The critical coupling of a confined well in two dimensions

A particle in two dimensions is kept in r < 1, with ∂ψ/∂n = −2ψ at r = 1. It has H = p² − λv, with ħ = 1 and v = 1/r − r. Enclose the coupling λ₁ above which it has a negative level.

Bounds are rounded outwards (lower ones down, upper ones up), and β is rounded up. Gaps and percentages come from the rounded numbers as printed.

The lowest state f is radial. Here ∇²f = f″ + f′/r, with weight r. The wall sets f′(1) = −2f(1). Let G invert f ↦ −∇²f; here Grⁿ = ((n + 4)/2 − rⁿ⁺²)/((n + 2)²). Then 1/λ₁ is the top eigenvalue of the positive Birman–Schwinger operator K = Gv. The trace of K is (Gv)(0) = 3/2 − 5/18 = 11/9, so λ₁ ≥ 9/11 > 0.818.

For f > 0 and g = Kf, −∇²g = vf, so Barta's inequality and the Rayleigh quotient of g give inf f/g ≤ λ₁ ≤ ∫vfg/∫vg². Integrals use ∫rⁿ = 1/(n + 2) with the weight.

With f = 1, vf = 1/r − r and g = (1/9)h, where h = 11 − 9r + r³.
  (11 − 9r + r³)(f/g − 9/11) = 81r/11 − 9r³/11 = r(1 − r)(9/11 + 9r/11) + 72r/11 ≥ 0
  ∫vfh = 11 − 9/2 − 11/3 + 5/2 − 1/6 = 31/6
  ∫vh² = 121 − 99 − 40/3 + 55 − 99/5 − 11/3 + 19/7 − 1/9 = 13483/315
So λ₁ ≥ 9/11 > 0.818 and λ₁ ≤ 9·(31/6)/(13483/315) = 29295/26966 < 1.087.

By the trace, K's other eigenvalues are at most 11/9 − 26966/29295 ≤ 0.31 = β. This f has ∫vf² = 1 − 1/3 = 2/3, and Temple's inequality for K gives λ₁ ≥ (∫vfg − β∫vf²)/(∫vg² − β∫vfg) = (31/54 − 0.31·(2/3))/(13483/25515 − 0.31·(31/54)) > 1.048.

So 1.048 ≤ λ₁ ≤ 1.087, a gap of 3.6% of λ₁ itself. Numerically (uncertified) λ₁ ≈ 1.0764. On the same scale the lower bounds 0.818, 0.818 and 1.048 miss it by 24%, 24% and 2.6%, and the upper by 0.98%.